Finite-size gap criteria for an AKLT chain with uniaxial anisotropy

On an infinite chain with the spin-1 states |+⟩, |0⟩, |−⟩, Ω has amplitudes ⋯A(s₁)A(s₂)⋯, where
A(+) = [[0,1/4], [0,0]]
A(0) = [[1,0], [0,−1]]
A(−) = [[0,0], [−1,0]]
In H = Σhᵢ, each h projects 2 adjacent sites on the kernel of their density matrix in Ω. Bound the bulk gap Δ.

All bounds are rounded outwards (lower ones down, upper ones up). The percentage width comes from the printed bounds, as does the factor after “at least”, which is rounded down.

The entries of A(s₁)A(s₂) give the 2-site states that occur in Ω:
(1,1): −(1/4)|+−⟩ + |00⟩
(1,2): −(1/4)|+0⟩ + (1/4)|0+⟩
(2,1): |0−⟩ − |−0⟩
(2,2): |00⟩ − (1/4)|−+⟩
They span 4 of 9 dimensions. Products of length 2 span all 2×2 matrices and 3 sites have exactly 4 zero-energy states. So on any longer stretch those differ only by their end indices, and Ω is the infinite chain's only one. The range of h is the orthogonal complement, spanned by these orthogonal vectors (squared norms in brackets):
φ₁ = |++⟩ (1)
φ₂ = |−−⟩ (1)
φ₃ = |+0⟩ + |0+⟩ (2)
φ₄ = 4|+−⟩ + |00⟩ + 4|−+⟩ (33)
φ₅ = |0−⟩ + |−0⟩ (2)

H² is H plus anticommutators, and only those of overlapping terms can be negative. Projectors obey {h₁,h₂} ≥ −c(h₁ + h₂), where c² is the largest eigenvalue x < 1 of h₁h₂. Its distinct blocks with such an x above 0, with the inner products of the unnormalized vectors:
φ₁|0⟩, φ₃|+⟩ against |0⟩φ₁, |+⟩φ₃: [[0,1], [1,1]]; (4x − 1)(x − 1) = 0; x = 1/4
φ₁|−⟩, φ₃|0⟩, φ₄|+⟩ against |−⟩φ₁, |0⟩φ₃, |+⟩φ₄: [[0,0,4], [0,1,1], [4,1,16]]; (1089x − 256)(4x − 1)(x − 1) = 0; x = 1/4
φ₃|−⟩, φ₄|0⟩, φ₅|+⟩ against |−⟩φ₃, |0⟩φ₄, |+⟩φ₅: [[0,4,1], [4,1,4], [1,4,0]]; (4356x − 961)(4x − 1)(x − 1) = 0; x = 1/4
So c ≤ 1/2: H² ≥ (1 − 2c)H just fails.

Finite-size criteria. Let εₘ be the least nonzero level of m consecutive terms. Here ε₆ ≥ 0.1143, so for weights wⱼ the translates of (Σwⱼhⱼ)² sum to at least ε₆(Σwⱼ)²H/6, by Cauchy–Schwarz. That sum counts the products of terms n apart with weight qₙ = Σwⱼwⱼ₊ₙ. Compared with q₁H², it lacks only products of commuting terms, which are ≥ 0, and h² = h bounds its excess.
Knabe's flat weights: w = (1, 1, 1, 1, 1, 1), q = (6, 5, 4, 3, 2, 1), so 5H² + H ≥ (6²/6)·0.1143H, which is empty unless ε₆ > 1/6.
Gosset and Mozgunov's j(m + 1 − j): w = (3, 5, 6, 6, 5, 3), q = (140, 126, 96, 61, 30, 9), so 126H² + 14H ≥ (28²/6)·0.1143H, and Δ ≥ 0.00742.

The transfer map E(X) = ΣA(s)XA(s)ᵀ is [[16,1], [16,16]]/16 on X₁₁,X₂₂ and −1 on X₁₂ (likewise transposed). From (x + 1)²(4x − 3)(4x − 5) = 0 its top eigenvalue is λ = 5/4, with left eigenvector L = diag(4, 1) and right R = diag(1, 4). The next in modulus is −1, so the correlation length is 4.48.

Upper bound. Superpose, with phases zˣ = e^(ikx), the states in which site x has B in place of A, where B(+) = 0, B(0) = e₁₂, B(−) = e₁₁ in matrix units eᵢⱼ. A term of H feels only the copies with B under it, and each φ with N ≠ 0 contributes:
φ | N = ⟨φ|BA + zAB⟩ | tr(N†LNR)/‖φ‖²
φ₂ | −ze₂₁ | 1
φ₄ | ze₁₂ | 16/33
φ₅ | ze₁₁ − ze₂₂ | 4
The sum 181/33, over λ²tr(LR) = 25/2, is the energy per site: 362/825 at k = π. Copies 0,1,2,3 sites apart overlap by 2, −8/5, 32/25, −128/125, and the Fourier sum of all overlaps is the squared norm per site, 18. So Δ ≤ 0.0244. The single mode Σₓe^(ikx)(Oₓ − ⟨O⟩)Ω with O = |0⟩⟨+| and k = π gives 49/1485. Optimizing B on 1, 2, 3, 4, 5 sites (8, 24, 72, 216, 648 parameters, 2 s) gives Δ ≤ 0.0244, 0.0244, 0.0243, 0.0243, 0.0243 at k = π.

The lower bounds from each length follow, except Knabe's, which is never positive. A semidefinite program also finds a γ for which H² − γH splits into positive m-term pieces and positive distant products, so Δ ≥ γ.
m | largest matrix | εₘ ≥ | Gosset–Mozgunov | unknowns in the program | γ | seconds
2 | 7 | 1/2 | none | 5 | none | 0.02
3 | 19 | 0.2982 | none | 59 | 0.0103 | 0.07
4 | 51 | 0.2007 | 0.000833 | 525 | 0.0153 | 0.3
5 | 141 | 0.1469 | 0.00442 | 4407 | 0.0183 | 19
6 | 393 | 0.1143 | 0.00742 | – | not run | 0.4

So 0.0183 ≤ Δ ≤ 0.0243, a width of 25% of the upper bound. The level ε₆ exceeds Δ by a factor of at least 4.7.

Multiplying A(0) by t and rebuilding h gives these brackets, from γ on 4 terms and B on 4 sites:
t | correlation length | Δ
1/3 | 1.05 | 0.295 to 0.297
1/2 | 1.44 | 0.177 to 0.189
1 | 4.48 | 0.0153 to 0.0243
2 | 16.5 | 0.000971 to 0.00184
3 | 36.5 | 0.000191 to 0.000376